Gap between bands 1 and 2 in the continuum model of graphene twisted by 1.1°, with a sublattice mass

Write wave vectors in the basis of two unit moiré reciprocal vectors, the second 60° anticlockwise of the first, so that G has integer entries and K = (1/3, 1/3). In one valley and in meV, layer 1 has 330 σ·p + 10 σz with p = k + G + K, and layer 2 has 330 σ·p with p = k + G − K. Tunnelling from 2 to 1 is T = Σ (60 + 110 σ·n) exp(iq·r), over q = (−1/3, −1/3), (2/3, −1/3), (−1/3, 2/3), where n is q's direction turned anticlockwise by 90°. Number the bands in order as …, −1, 1, …, continuing from the bare cones. Bound Δ = min E₂(k) − max E₁(k).

Bounds, including those on ‖W‖ and |k| below, are rounded outwards (lower ones down, upper ones up). Percentages and bounds on Δ come from the printed numbers.

T is 60 times one sum of three phases on its diagonal, and 110 times two others off it, and the three sums' squared sizes add up to 9. So W, which is all of H but the kinetic term, has ‖W‖ ≤ 3√(60² + 110²) + 10 ≤ 386.

H has no lowest level, so a truncated matrix A gives no bound by itself. In the window |E| < 140, and for |k| ≤ 0.578, an omitted wave keeps a margin d = 330(|G ± K| − 0.578) − 386 − 140. If every d is positive, the omitted block of H − E has an inverse between ±1/d, even while W is being switched on. So by the Schur complement, with N states kept, bands 1 and 2 lie between levels N/2 + 1 and N/2 + 2 of A − R and the same levels of A + R, where R = Σ W|p⟩⟨p|W/d over the omitted states. A bound counts only if it falls inside the window. Where a coarse search puts the edges:

states | least d | E₁ at Γ, in A | certified | E₂ at (1/12, −1/12), in A | certified
24 | 330(√(7/3) − 0.578) − 526 ≈ −213 | 4.61 | no bound | 62.80 | no bound
48 | 330(√(13/3) − 0.578) − 526 ≈ −30 | 4.48 | no bound | 61.59 | no bound
108 | 330(√(25/3) − 0.578) − 526 ≈ 236 | 4.492 | [4.482, 4.502] | 61.528 | [61.519, 61.537]

In A, E₁ is too high with 24 states, and E₂ is too high with 24 or 48 states. Threefold rotations leave 1/3 of the zone, a polygon with corners Γ = (0, 0), M′ = (1/2, −1/2), M = (0, 1/2), K′ = (2/3, −1/3) and K = (1/3, 1/3).

k | bare cones | E₁ | E₂
Γ | 191, 191 | [4.4, 4.6] | [64.0, 64.1]
M′ | 95, 95 | [3.0, 3.1] | [117.8, 118.1]
K | 0, 191 | [2.5, 2.8] | [120.6, 121.0]
K′ | 0, 191 | [3.2, 3.5] | [120.4, 120.9]

A is affine in k. On a triangle, the top Ritz value of A + R in the centre's states up to band 1 is convex, and so greatest at a corner. Six triangles give E₁ ≤ 31.0:

corners | top Ritz value there
Γ, M, (1/6, 1/6) | 27.8, 18.1, 6.6
Γ, (1/3, −1/6), K | 28.5, 16.9, 30.5
Γ, M′, (1/3, −1/6) | 27.8, 18.0, 6.9
(1/6, 1/6), M, K | 8.8, 10.0, 8.6
(1/3, −1/6), M′, K′ | 9.1, 10.0, 9.4
(1/3, −1/6), K′, K | 12.1, 18.2, 31.0

For E₂, add to A − R a large multiple of the projector on the centre's states up to band 1. By its rank, the least eigenvalue is still at most the level that bounds E₂. That is concave, and so least at a corner. Six triangles give E₂ ≥ 30.9:

corners | least eigenvalue there
Γ, M, (1/6, 1/6) | 31.9, 104.9, 81.8
Γ, (1/3, −1/6), K | 30.9, 66.7, 99.2
Γ, M′, (1/3, −1/6) | 31.9, 104.9, 81.7
(1/6, 1/6), M, K | 82.1, 109.2, 115.9
(1/3, −1/6), M′, K′ | 82.0, 109.2, 115.7
(1/3, −1/6), K′, K | 77.6, 104.4, 89.6

Conversely, E₁ ≥ 4.482 at Γ and E₂ ≤ 61.448 at about (0.073, −0.068), found by the bisection below, so Δ ≤ 56.966. The slack is the distance to that, as a share of its size. Now bisect the worst cell repeatedly, each half keeping its parent's bound if that is better.

triangles | max E₁ ≤ | min E₂ ≥ | Δ ≥ | slack | time
6 + 6 | 31.0 | 30.9 | −0.1 | 100% | 0.2 s
24 + 24 | 10.0 | 60.2 | 50.2 | 12% | 1.2 s
100 + 100 | 5.26 | 61.38 | 56.12 | 1.5% | 5.0 s
400 + 100 | 4.505 | 61.388 | 56.883 | 0.15% | 11 s

So 56.883 ≤ Δ ≤ 56.966 meV. Discarding the cells whose bounds rule them out puts the minimum within 0.034 of (0.073, −0.068), up to symmetry.